Frustrating spins 3/2 on a 6-site fragment of the face-centred cubic lattice

All 6 sites have spin s = 3/2. H = Σ J Sᵢ·Sⱼ over 10 bonds:
J = 1 on 1–4, 1–5, 2–4, 2–5, 3–4, 4–6
J = x on 1–2, 1–3, 3–6, 4–5
As x rises from 0, bound the first point x* at which the ground state's total spin changes.

Bounds are rounded outwards (lower ones down, upper ones up), and the intercepts and slopes of the states' lines are rounded up. Percentages come from the printed bounds.

Write H = A + xB. For x ≤ 0, Lieb–Mattis applies to the sublattices {1,2,3,6} and {4,5}, of spins 4×3/2 = 6 and 2×3/2 = 3, so S = 3. Let E be the lowest energy with S = 3, and F that of the other 9 sectors. Certified diagonalization (<0.1 s) gives, at x = 0:
S | multiplets | energy ≥ | slope ⟨B⟩ ≤
0 | 34 | −12.001 | 0.751
1 | 90 | −13.334 | 2.370
2 | 120 | −14.752 | 5.020
3 | 120 | −16.200 | 8.684
4 | 96 | −14.022 | 8.039
5 | 64 | −10.934 | 7.482
6 | 35 | −6.788 | 6.967
The 3 sectors left out have energy ≥ −1.138.

Split B into solvable pieces, with S(…) summing spins:
  S₃·S(1,6) ≥ −(3/2)×(3 + 1) = −6
  S₁·S₂ ≥ −(3/2)×(3/2 + 1) = −3.75
  S₄·S₅ ≥ −(3/2)×(3/2 + 1) = −3.75
So B ≥ −6 − 3.75 − 3.75 = −13.5. By Weyl, F ≥ −14.752 − 13.5x while E's state at x = 0 gives E ≤ −16.199 + 8.684x, so x* ≥ 1.447/22.184 ≥ 0.0652.

E and F are concave, so they lie above their chords and below their states' lines ⟨A⟩ + x⟨B⟩. The spin holds while one of E's lines is under F's chords, and has changed once one of F's lines is under E's chords. A coarse scan first finds the spin changed at x = 0.5, so start there.
x = 0.5: E ≥ −12.071 with line −15.548 + 6.957x, and F ≥ −12.848 (S = 1) with line −12.913 + 0.132x.
  −16.199 + 8.684x minus F's chord is −1.447 at 0 and 0.991 at 0.5, so x* ≥ 0.5×1.447/2.438 ≥ 0.29.
  −12.913 + 0.132x minus E's chord is 3.287 at 0 and −0.776 at 0.5, so x* ≤ 0.5×3.287/4.063 ≤ 0.41.
x = 0.35: E ≥ −13.226 with line −16.08 + 8.158x, and F ≥ −13.229 (S = 2) with line −14.558 + 3.8x.
  −16.08 + 8.158x minus F's chord is −1.328 at 0 and 0.0043 at 0.35, so x* ≥ 0.35×1.328/1.3323 ≥ 0.3488.
  −14.558 + 3.8x minus E's chord is 1.642 at 0 and −0.002 at 0.35, so x* ≤ 0.35×1.642/1.644 ≤ 0.3496.

So 0.3488 ≤ x* ≤ 0.3496. The width is 0.23% of the lower end, and Weyl's bound reached 19% of that end. To first order in x, S = 2 would cross at (−14.752 + 16.2)/(8.684 − 5.02) ≈ 0.395. Classical spins start to cant near 0.333. Further diagonalization finds a ground state with S = 2 at x = 0.351; S = 1 at x = 0.5 and 1; S = 0 at x = 1.5, 2, 3, 5 and 10.